17 free fermions in a polyomino of 14 squares

· · · A ·
· B C D ·
E F G H I
J K L M ·
· N · · ·

A to N are unit squares. Spinless fermions fill the lowest 17 levels λₙ of the continuum −∇² in their union, which has hard walls. Bound each level and the total energy. Which level is sin πx sin πy?

Bounds are rounded outwards (lower ones down, upper ones up). Gaps and percentages come from the printed bounds.

With area 14, the Li–Yau bound on the sum is 2π×17²/14 ≥ 129.7. Cutting the region into rectangles, and freeing each side that isn't entirely wall, lowers every level. A rectangle's levels are π² times the sum of (half-waves/length)² along x and y:

piece | size | hard on | levels/π²
A | 1×1 | left, right, top | 1 + (1/2)² = 5/4; too high: 1 + (3/2)² = 13/4
BFK | 1×3 | top | 0 + (1/6)² = 1/36; 0 + (1/2)² = 1/4; 0 + (5/6)² = 25/36; 1 + (1/6)² = 37/36; 1 + (1/2)² = 5/4; too high: 0 + (7/6)² = 49/36
CDGHLM | 2×3 | bottom | 0 + (1/6)² = 1/36; 0 + (1/2)² = 1/4; (1/2)² + (1/6)² = 5/18; (1/2)² + (1/2)² = 1/2; 0 + (5/6)² = 25/36; (1/2)² + (5/6)² = 17/18; 1 + (1/6)² = 37/36; 1 + (1/2)² = 5/4; too high: 0 + (7/6)² = 49/36
EJ | 1×2 | left, bottom, top | (1/2)² + (1/2)² = 1/2; (1/2)² + 1 = 5/4; too high: (1/2)² + (3/2)² = 5/2
I | 1×1 | right, bottom, top | (1/2)² + 1 = 5/4; too high: (3/2)² + 1 = 13/4
N | 1×1 | left, right, bottom | 1 + (1/2)² = 5/4; too high: 1 + (3/2)² = 13/4

Hard partitions raise every level:

piece | size | levels/π²
A, I, N | 1×1 | 1 + 1 = 2; too high: 1 + 2² = 5
BCDFGHKLM | 3×3 | (1/3)² + (1/3)² = 2/9; (1/3)² + (2/3)² = 5/9; (2/3)² + (1/3)² = 5/9; (2/3)² + (2/3)² = 8/9; (1/3)² + 1 = 10/9; 1 + (1/3)² = 10/9; (2/3)² + 1 = 13/9; 1 + (2/3)² = 13/9; (1/3)² + (4/3)² = 17/9; (4/3)² + (1/3)² = 17/9; 1 + 1 = 2; (2/3)² + (4/3)² = 20/9; (4/3)² + (2/3)² = 20/9; too high: 1 + (4/3)² = 25/9
EJ | 1×2 | 1 + (1/2)² = 5/4; 1 + 1 = 2; too high: 1 + (3/2)² = 13/4

Crouzeix–Raviart levels μₙ on triangles of diameter at most h give 1/λₙ ≤ 1/μₙ + (0.1893h)² (Liu). This proves λ₁₉ ≥ 22.8, which lets the Lehmann–Goerisch method turn 18 piecewise polynomial Ritz functions into lower bounds. Level by level, there are four lower bounds and two upper ones:

n | ≥ cut | ≥ enclosing 5×5 box | ≥ Liu | ≥ Lehmann | ≤ Ritz | ≤ partitioned
1 | 0.27 | 0.78 | 1.81 | 1.82567 | 1.82569 | 2.20
2 | 0.27 | 1.97 | 3.68 | 3.72761 | 3.72763 | 5.49
3 | 2.46 | 1.97 | 5.18 | 5.22507 | 5.22509 | 5.49
4 | 2.46 | 3.15 | 6.27 | 6.34228 | 6.34231 | 8.78
5 | 2.74 | 3.94 | 7.80 | 7.92375 | 7.92380 | 10.97
6 | 4.93 | 3.94 | 9.79 | 9.91544 | 9.91548 | 10.97
7 | 4.93 | 5.13 | 9.85 | 9.99298 | 9.99304 | 12.34
8 | 6.85 | 5.13 | 10.34 | 10.47862 | 10.47868 | 14.26
9 | 6.85 | 6.71 | 13.16 | 13.35097 | 13.35107 | 14.26
10 | 9.32 | 6.71 | 13.47 | 13.66092 | 13.66099 | 18.65
11 | 10.14 | 7.10 | 13.80 | 14.04344 | 14.04354 | 18.65
12 | 10.14 | 7.89 | 14.75 | 14.98022 | 14.98032 | 19.74
13 | 12.33 | 7.89 | 15.89 | 16.14748 | 16.14765 | 19.74
14 | 12.33 | 9.86 | 17.40 | 17.68247 | 17.68283 | 19.74
15 | 12.33 | 9.86 | 18.36 | 18.64738 | 18.64815 | 19.74
16 | 12.33 | 10.26 | 19.35 | 19.73918 | 19.73922 | 19.74
17 | 12.33 | 10.26 | 19.84 | 20.27207 | 20.27336 | 21.94

Below, bracketing sums the cut and partitioned columns, and the finer Liu row and the last row sum theirs. The other rows are separate runs. Rows with a polynomial degree use Lehmann–Goerisch and Ritz, on meshes that are plain or graded towards the re-entrant corners. Liu's totals are compared with the last upper bound.

method | size | total ≥ | total ≤ | gap/upper | time
bracketing | 6 and 5 pieces | 123 | 243 | 49% | –
Liu, h = 0.50 | 316 edges | 166.3 | – | 18% | 50 ms
Liu, h = 0.13 | 5296 edges | 200.7 | – | 1.6% | 0.7 s
degree 2 | 93 functions | no bound, as Ritz value 18 is 24.34 | 221.2 | – | 6 ms
degree 3 | 223 functions | 198.9 | 205.3 | 3.1% | 20 ms
degree 3, graded | 835 functions | 202.5 | 204.4 | 0.93% | 50 ms
degree 5, graded | 4131 functions | 203.9555 | 203.9589 | 0.0017% | 0.3 s

The function sin πx sin πy vanishes on every grid line, so 2π² = 19.739… is an exact level. Only the enclosure of λ₁₆ contains it, so it is that level, and simple. It has 14 nodal domains, where Courant's theorem allows 16.